Two-sided bounds on the two lowest ³F° levels of the two-electron ion with Z = 1.5

Two electrons move in continuous space around a fixed nucleus of charge 1.5. In atomic units,
H = p₁²/2 + p₂²/2 − 1.5/r₁ − 1.5/r₂ + 1/r₁₂.
The ³F° sector has L = 3, odd parity and antisymmetry in the positions of 1 and 2. Its continuum starts at E∞ = −1.125, the 1s energy of the one-electron ion. Enclose its lowest levels E₁ ≤ E₂, relative to the binding energies Bₖ = E∞ − Eₖ.

Bounds and the final ranges are rounded outwards (lower ends down, upper ends up). Gaps, shortfalls and percentages come from the printed numbers, unless stated otherwise.

Dropping the repulsion. Removing the positive term 1/r₁₂ lowers every level and leaves the hydrogenic energies −1.125/n₁² − 1.125/n₂², of which those with both particles above 1s lie in the continuum. So E₁ ≥ −1.1953125 (1s4f), E₂ ≥ −1.1700000 (1s5f), E₃ ≥ −1.1562500 (1s6f) and E₄ ≥ −1.1479592 (1s7f). These products are antisymmetrized. The radial functions begin 1s ∝ exp(−1.5r), 4f ∝ r³ exp(−0.375r), 5f ∝ r³(1 − 0.075r) exp(−0.3r), 6f ∝ r³(1 − 0.125r + 0.00347r²) exp(−0.25r) and 7f ∝ r³(1 − (9/56)r + 0.00765r² − 1.09e-4r³) exp(−(3/14)r).

Bazley's projection. Part of the repulsion can be put back: summed over the lowest j of these states, Cauchy–Schwarz gives 1/r₁₂ ≥ Σ |m⟩(D⁻¹)ₘₙ⟨n| with Dₘₙ = ⟨m|r₁₂|n⟩. For 1s4f, 1s5f, 1s6f and 1s7f,
D ≈ [12.0, −3.53, −1.30, −0.734; −3.53, 21.0, −6.00, −2.26; −1.30, −6.00, 32.0, −8.74; −0.734, −2.26, −8.74, 45.0],
D⁻¹ ≈ [0.0897, 0.0178, 0.00805, 0.00392; 0.0178, 0.0548, 0.0125, 0.00547; 0.00805, 0.0125, 0.0360, 0.00776; 0.00392, 0.00547, 0.00776, 0.0241],
whose diagonal keeps 96%, 91%, 86% and 79% of their mean repulsions 0.0937, 0.0600, 0.0417 and 0.0306. Adding such a matrix, unrounded, to the j energies and diagonalizing gives the bounds below, for some of the j tried. States left out keep their energies, and are named in brackets where they set a bound.
j | up to | E₁ ≥ | E₂ ≥ | E₃ ≥
1 | 1s4f | −1.1700000 (1s5f) | −1.1562500 (1s6f) | −1.1479592 (1s7f)
2 | 1s5f | −1.1562500 (1s6f) | −1.1479592 (1s7f) | −1.1425782 (1s8f)
3 | 1s6f | −1.1479592 (1s7f) | −1.1425782 (1s8f) | −1.1388889 (1s9f)
4 | 1s7f | −1.1425782 (1s8f) | −1.1388889 (1s9f) | −1.1362500 (1s10f)
8 | 1s11f | −1.1328334 | −1.1328125 (1s12f) | −1.1316569 (1s13f)
10 | 1s13f | −1.1328334 | −1.1307398 (1s14f) | −1.1300107
11 | 1s14f | −1.1328334 | −1.1300107 | −1.1300000 (1s15f)
12 | 1s15f | −1.1328334 | −1.1300107 | −1.1293946 (1s16f)
13 | 1s16f | −1.1328334 | −1.1300107 | −1.1288928 (1s17f)
14 | 1s17f | −1.1328334 | −1.1300107 | −1.1284784
19 | 1s22f | −1.1328334 | −1.1300107 | −1.1284784

Temple and Lehmann. Take the bound on E₃, rounded down, as ρ = −1.12848. No level lies between E₂ and ρ, so (H − E₂)(H + 1.12848) ≥ 0. Any ψ with ⟨H⟩ < −1.12848 and variance σ² then gives E₂ ≥ ⟨H⟩ − σ²/(−1.12848 − ⟨H⟩). Temple's bound uses the second Rayleigh–Ritz function, and Lehmann's the function that maximizes the right-hand side, among
ψ = [w₂³P(Ω) + w₁w₂²P(Ω − 2) + w₁²w₂P(Ω − 4) + w₁³P(Ω − 6)] exp(−1.5r₁ − 0.077r₂) + [w₂³P(Ω − 2) + w₁w₂²P(Ω − 3)] exp(−1.2r₁ − 1.2r₂) − (1 ↔ 2),
where wⱼ = xⱼ + iyⱼ, and each P(n) is any polynomial of degree n in r₁, r₂, r₁₂ (absent for n < 0). For φ = w₂³ exp(−1.5r₁ − 0.077r₂), with θᵢ the angle at particle i,
Hφ/φ ≈ −1.1280 − 1.192/r₂ + 1/r₁₂,
[H, r₁₂]φ/φ ≈ −5/r₁₂ + 1.5 cos θ₁ + 0.077 cos θ₂ + 3w₁/(w₂r₁₂),
so a factor 1 + 0.5r₁₂ cancels φ's pole at r₁₂ = 0. In ψ the exchange term adds a node there, which changes that factor to 1 + 0.25r₁₂. The table gives the Ritz upper bound, that function's variance, the two lower bounds, and the gap from Lehmann to Ritz.
Ω | terms | Ritz | σ² | Temple | Lehmann | gap/B₂ | seconds
1 | 4 | −1.12960 | 6.86e-7 | −1.13022 | −1.13012 | 0.10 | 0.01
2 | 12 | −1.12990 | 5.71e-7 | −1.13031 | −1.13003 | 0.026 | 0.02
3 | 29 | −1.129987 | 4.18e-7 | −1.13027 | −1.130022 | 0.0070 | 0.06
4 | 60 | −1.129999 | 2.85e-7 | −1.13019 | −1.130013 | 0.0028 | 0.2
5 | 110 | −1.1300003 | 1.68e-7 | −1.13012 | −1.1300101 | 0.0020 | 0.5
6 | 185 | −1.1300005 | 8.41e-8 | −1.130056 | −1.1300090 | 0.0017 | 1
7 | 291 | −1.1300005 | 3.60e-8 | −1.130025 | −1.1300072 | 0.0013 | 5
Interval arithmetic certifies −1.1300072 ≤ E₂ ≤ −1.1300005, and the upper bound gives the scale B₂ ≈ 0.005001.

A certificate of 9 terms:
ψ = (1 − 0.18r₂ − 0.0011r₁₂ + 0.0032r₂² + 0.00084r₁r₂ − 0.00084r₁r₁₂ + 0.00001r₁₂² − 0.000015r₁r₂² + 0.000015r₁r₂r₁₂) w₂³ exp(−1.5r₁ − 0.077r₂) − (1 ↔ 2)
has ⟨H⟩ ≈ −1.1291421 and σ² ≈ 5.84e-7. Subtracting 5.84e-7/0.0006621 gives E₂ ≥ −1.130025, which is 0.0049 B₂ short of the upper bound. Refitting without each term in turn, with unrounded coefficients, multiplies the shortfall by 1.0, 1.7, 1.1, 3.8, 1.1, 1.1, 1.2, 1.2, 1.2. With so few terms the bound is still weaker than Bazley's −1.1300107.

What mattered for E₂. With the space at Ω = 5 restricted in one way at a time, the unrounded bounds lie this far from the unrounded Ritz value at Ω = 7, in units of B₂:
restriction | terms | Ritz above | Lehmann below
full space | 110 | 3.7e-5 | 0.0019
without exp(−1.2r₁ − 1.2r₂) | 80 | 4.9e-5 | 0.0019
no r₁₂ in P | 50 | 8.3e-5 | 0.0041
even powers of r₁₂ in P | 70 | 6.5e-5 | 0.0023
P linear in r₁₂ | 81 | 3.7e-5 | 0.0019
P quadratic in r₁₂ | 98 | 3.7e-5 | 0.0019
only the factor w₂³ | 76 | 4.0e-5 | 0.0019
exact cusps for each factor and exponential | 89 | 0.034 | 0.0023

Level 1. The lower bound on E₂, rounded down, now serves as ρ = −1.13001, with
ψ = [w₂³P(Ω) + w₁w₂²P(Ω − 2) + w₁²w₂P(Ω − 4) + w₁³P(Ω − 6)] exp(−1.5r₁ − 0.21r₂) + [w₂³P(Ω − 2) + w₁w₂²P(Ω − 3)] exp(−1.2r₁ − 1.2r₂) − (1 ↔ 2). Its first term has Hφ/φ ≈ −1.14705 − 0.66/r₂ + 1/r₁₂.
Ω | terms | Ritz | σ² | Temple | Lehmann | gap/B₁ | seconds
0 | 1 | −1.1292 | 5.40e-5 | – | – | – | 0.01
1 | 4 | −1.1320 | 1.24e-5 | −1.1383 | −1.1357 | 0.47 | 0.02
2 | 12 | −1.13261 | 5.14e-6 | −1.1346 | −1.13307 | 0.059 | 0.05
3 | 29 | −1.132772 | 2.46e-6 | −1.13367 | −1.132848 | 0.0097 | 0.1
4 | 60 | −1.132806 | 8.15e-7 | −1.13310 | −1.132819 | 0.0017 | 0.3
5 | 110 | −1.1328124 | 1.76e-7 | −1.132876 | −1.1328141 | 2.2e-4 | 0.8
6 | 185 | −1.13281339 | 2.94e-8 | −1.132824 | −1.13281360 | 2.7e-5 | 2
7 | 291 | −1.132813511 | 3.95e-9 | −1.1328150 | −1.132813535 | 3.1e-6 | 8
Up to Ω = 0 the Ritz value exceeds −1.13001, so no lower bound is given. At Ω = 2, by the unrounded values, Lehmann gives up about 1.2e-4 in ⟨H⟩ to cut σ² from 5.14e-6 to 1.40e-6. So −1.132813535 ≤ E₁ ≤ −1.132813511, and the upper bound gives the scale B₁ ≈ 0.007814.

A certificate of 8 terms:
ψ = (1 + 0.32r₂ + 0.018r₁₂ − 0.0099r₂² − 0.0086r₁r₂ + 0.0086r₁r₁₂ − 0.00015r₁₂² + 0.00069r₂³) w₂³ exp(−1.5r₁ − 0.21r₂) − (1 ↔ 2)
has ⟨H⟩ ≈ −1.1327136 and σ² ≈ 4.10e-7. Subtracting 4.10e-7/0.0027036 gives E₁ ≥ −1.132866, which is 0.0067 B₁ short of the upper bound. Refitted without each term in turn, the shortfall grows by factors of 1.4, 2.3, 1.7, 1.3, 3.2, 3.2, 1.1, 4.9. With so few terms the bound is still weaker than Bazley's −1.1328334.

Uncertified moments of three trial functions for E₁, where a cusp is the mean logarithmic slope of ψ at contact:
function | Ritz, Ω = 2 | Lehmann, Ω = 2 | Ritz, Ω = 7
⟨r₁⟩ = ⟨r₂⟩ | 16.56 | 15.46 | 18.50
⟨r₁₂⟩ | 32.14 | 29.93 | 36.01
⟨1/r₁₂⟩ | 0.03408 | 0.03672 | 0.03126
cusp in r₁ (Kato's value: −1.5) | −1.500 | −1.500 | −1.500

Lehmann's bound on E₁ at Ω = 5, with other proved values of ρ, each rounded down, and its shortfall from the upper bound −1.132813511:
level that ρ bounds, and how | ρ | E₁ ≥ | shortfall/B₁
E₂, Bazley, j = 8 | −1.1328125 | none | –
E₂, Bazley, j = 19 | −1.13002 | −1.1328142 | 8.8e-5
E₂, as above | −1.13001 | −1.1328141 | 7.5e-5

Bazley's slack. At j = 19, with an eigenvector of about 0.647 1s5f − 0.639 1s6f + 0.303 1s7f − 0.28 1s4f + …, the bound E₁ ≥ −1.1328334 falls short of the best upper bound by 0.0025 B₁. By the unrounded bounds, adding the single state 2p3d recovers 2.7% of the shortfall, 2s4f 0.11%, 2p4d 13%, 3p3d 0.35%, 3s4f 0.013% and 3p4d 1.8%. These gains needn't add, and these states together recover 16%.

What follows. Far out, the outer electron feels −0.5/r, so B = 0.125/ν² defines an effective quantum number ν. One unit of energy is about 27.211 eV, and the approximate values come from the lower ends. The last 3 columns show how far each lower bound falls short of the best upper one, divided by that level's scale.
k | Bₖ | ≈ Bₖ in eV | ν | no repulsion | Bazley | Lehmann
1 | 0.007813511 to 0.007813535 | 0.213 | 3.99973 to 3.99975 | 8.0 | 0.0025 | 3.1e-6
2 | 0.0050005 to 0.0050072 | 0.136 | 4.996 to 5.000 | 8.0 | 0.0020 | 0.0013